Closed-walk bounds for the Γ-matrix Kitaev model on a partly diamond-decorated hyperhoneycomb lattice, K = (1, 3, 3)

Spins 3/2, each with five anticommuting Hermitian matrices Γ that square to 1, sit on the infinite hyperhoneycomb lattice with each bond of one kind replaced by a bonded pair of sites, each joined to both its ends. Its 3D cell has twelve sites (A1 to A4, B1 to B8), and A4(0,0,−1) is A4 shifted by (0,0,−1) cells. Each cell's 22 bonds form three symmetry classes:
class 1, K₁ = 1: A1–A2, A3–A4(0,0,−1) (original bonds, making dimers)
class 2, K₂ = 3: A1–B1, A1–B4, A1–B5(0,1,0), A1–B6(0,1,0), A2–B2, A2–B3, A2–B7(−1,0,0), A2–B8(−1,0,0), A3–B1, A3–B4, A3–B5, A3–B6, A4–B2, A4–B3, A4–B7, A4–B8 (making one-dimensional strands)
class 3, K₃ = 3: B1–B4, B2–B3, B5–B6, B7–B8 (making dimers)
A site uses a different Γ for each of its bonds in H = Σ K ΓᵢΓⱼ. Bound the ground-state energy per site, e, without assuming a flux sector.

Bounds are rounded outwards (lower ones down, upper ones up), and any percentage after “over” down. Gaps come from the printed bounds.

Kitaev's mapping turns H into free Majorana fermions with conserved bond signs uᵢⱼ = −uⱼᵢ = ±1. For the best signs, e = −⟨|ε|⟩/2, averaged over the eigenvalues ε of Mᵢⱼ = iKuᵢⱼ. Row sums show |ε| ≤ 13. The moments μₙ = ⟨εⁿ⟩ count closed walks, and odd loops cancel against their reverses. Let w₁ be the mean product of iu around these loops, from −1 (π flux) to 1:
w₁: A1–B1–A3–B4, four squares a cell
With ΣK² = 37 at A1 and 27 at B1,
  μ₂ = 91/3
  μ₄ = 4843/3 + 216w₁
  μ₆ = 294247/3 + 26892w₁
  μ₈ = 19069795/3 + 2617920w₁ + 69984v
where −1 ≤ v ≤ 1 averages the four further loops a cell that 8 steps can trace.

Cauchy–Schwarz gives e ≥ −√μ₂/2 ≥ −2.7538. An even polynomial that touches t = |ε| from above at 3 and 7 uses more:
  53361 + 9223t² − 137t⁴ + t⁶ − 42000t = (t − 3)²(t − 7)²(121 + 20t + t²) ≥ 0.
Averaging gives 42000⟨|ε|⟩ ≤ 210044 − 2700w₁, which is at most 212744, at w₁ = −1. So e ≥ −3799/1500 > −2.5327.

For a trial sector, take u = 1 along each bond as listed, but −1 on A1–B1, A2–B7(−1,0,0), A3–B6 and A4–B2, repeated in every cell. Then w₁ = −1, and this sector has μ₄ = 4195/3 and μ₆ = 213571/3. Hölder's inequality gives e ≤ −√(μ₂³/μ₄)/2 ≤ −2.2338, and polynomials under |ε| of degree 8, 12, 16 and 32 give −2.3655, −2.4118, −2.4343 and −2.4525. An uncertified band sum is −2.4601.

Any even polynomial above |ε| on [0, 13] bounds e from below once every loop is given its worst flux. A linear program picks one of each degree, and Sturm's theorem checks it. The last two columns describe the uncertified optimum, and like the gap they use the loop relations.
degree | loop types | e ≥ | with loop relations | relative gap to −2.4525 | touches at t | w₁
2 | 0 | −2.7538 | −2.7538 | 12% | 5.5 | –
4 | 1 | −2.6874 | −2.6874 | 9.6% | 5.2, 13.0 | −1
6 | 1 | −2.5309 | −2.5309 | 3.2% | 2.9, 7.2 | −1
8 | 2 | −2.5309 | −2.5226 | 2.9% | 2.7, 7.1, 13.0 | −1
10 | 3 | −2.4888 | −2.4888 | 1.5% | 1.9, 5.7, 7.6 | −1
12 | 5 | −2.4888 | −2.4868 | 1.4% | 1.9, 5.6, 7.6, 13.0 | −1
14 | 8 | −2.4823 | −2.4781 | 1.0% | 1.6, 4.8, 6.8, 7.8 | −0.99
16 | 29 | −2.4800 | −2.4772 | 1.0% | 1.5, 4.6, 6.6, 7.8 | −1.00
The 512 loop relations at degree 16 are among the linear inequalities that follow when two loops' signs fix that of a third.

The best lower bound is the table's entry for degree 16 with loop relations, from a separate polynomial that isn't printed. So −2.4772 ≤ e ≤ −2.4525. At degree 16 with the loop relations, w₁ ≥ −0.63 would force e ≥ −2.4517, so over 81% of those squares have π flux.